Exact dimer ground states of the spin-(1, 1, 3/2, 3/2) orthogonal-dimer chain

Each cell n ∈ ℤ has spins aₙ, bₙ, cₙ and dₙ of lengths 1, 1, 3/2 and 3/2 (ħ = 1), in that order. With Tₙ = aₙ + bₙ and Uₙ = cₙ + dₙ,

H = D + λV, D = Σₙ [0.5 Tₙ² + 0.5 Uₙ²], V = Σₙ [dₙ·Tₙ₊₁ + cₙ·Tₙ].

Singlets on these dimers have energy 0. Bracket the range −λ₋ ≤ λ ≤ λ₊ in which no state is lower.

Bounds are rounded outwards (lower ones down, upper ones up), but values after ≈ are rounded to the nearest. Percentages come from the printed bounds.

If C is a spin, or a sum of spins, outside a dimer of total spin T, and has length at most ℓ, then −r T²/2 ≤ C·T ≤ ℓ T²/2, with r = 1 for ℓ = ½ and ℓ + 1 otherwise, the triplet being the worst case. H ≥ 0 as long as each dimer's term in D pays for its terms in λV.

For λ > 0, the terms of V, grouped by dimer, obey (dₙ₋₁ + cₙ)·Tₙ ≥ −4 Tₙ²/2, so λ₊ ≥ 1/4. H is also the sum of the translates of

0.5 T₂² + 0.5 U₁² + λ[d₁·T₂ + c₂·T₂],

which on c₁…c₂ first turns negative at |λ| = 0.3240 for total spin ½, 0.4597 for 3/2, 0.7466 for 5/2 and 1.2251 for 7/2 (and no sooner for any other), so λ₊ ≥ 0.324.

Any state with ⟨λV⟩ < 0 wins once |λ| > ⟨D⟩/|⟨V⟩|. Trial states that gained little or nothing are left out. As a product state that repeats every two cells, couple d₁ + c₂ (spin 3) with a₂ to total spin 2, pointing up, so that, for example, ⟨d₁·a₂⟩ = −2, ⟨dᶻ₁⟩ = 4/3 and ⟨aᶻ₂⟩ = −2/3; likewise d₂ + c₃ with b₃, pointing down; point a₁ up and b₂ down. Per cell this has ⟨D⟩ = 167/36 and ⟨V⟩ = −20/3, so λ₊ ≤ 167/240 ≈ 0.6958. The best state of a finite run, with singlets elsewhere, gives λ₊ ≤ 0.5047 on c₁…d₂ (total spin 1). Matrix-product states of bond dimension χ give λ₊ ≤ 1.5211/3.3232 ≤ 0.4578 (χ = 4), 1.4522/3.3923 ≤ 0.4281 (χ = 8), 1.4360/3.3693 ≤ 0.4263 (χ = 16) and 1.4356/3.3758 ≤ 0.4253 (χ = 32). Sharing each term among its copies in a cluster, equally or optimally, gives these lower bounds on λ₊:

best cluster tried of each length | equal shares | optimized | short of 0.4253 by | time
c₁…c₂ | 0.324 | 0.324 | 24% | 0.06 s
c₁…d₂ | 0.4019 | 0.4019 | 5.5% | 0.2 s
a₁…c₂ | 0.272 | 0.4019 | 5.5% | 1 s

So 0.4019 ≤ λ₊ ≤ 0.4253. The lower bound comes from the row c₁…d₂, and the upper from the state with χ = 32, by separate certificates that are not printed.

For λ < 0, the terms of −V, grouped by dimer, obey −(dₙ₋₁ + cₙ)·Tₙ ≥ −3 Tₙ²/2, so λ₋ ≥ 1/3. H is also the sum of the translates of

0.5 T₂² + 0.5 U₁² + λ[d₁·T₂ + c₂·T₂],

which on c₁…c₂ first turns negative at |λ| = 1.0656 for total spin 3/2, 0.4585 for 5/2, 0.6047 for 7/2 and 0.7942 for 9/2 (and no sooner for any other), so λ₋ ≥ 0.458.

As a product state that repeats every two cells, point a₁, b₁, c₁, d₂ up and d₁, a₂, b₂, c₂ down. Per cell this has ⟨D⟩ = 9/2 and ⟨V⟩ = 6, so λ₋ ≤ 3/4. Finite runs give λ₋ ≤ 0.6015 on c₁…d₂ (total spin 1). Matrix-product states give λ₋ ≤ 1.4381/2.6226 ≤ 0.5484 (χ = 4), 1.3519/2.5463 ≤ 0.531 (χ = 8), 1.3443/2.5454 ≤ 0.5282 (χ = 16) and 1.3415/2.5462 ≤ 0.5269 (χ = 32). Clusters give these lower bounds on λ₋:

best cluster tried of each length | equal shares | optimized | short of 0.5269 by | time
c₁…c₂ | 0.458 | 0.458 | 13% | 0.05 s
c₁…d₂ | 0.497 | 0.497 | 5.7% | 0.2 s
b₁…d₂ | 0.497 | 0.497 | 5.7% | 2 s

So 0.497 ≤ λ₋ ≤ 0.5269. The lower bound comes from the row c₁…d₂, and the upper from the state with χ = 32, by separate certificates that are not printed.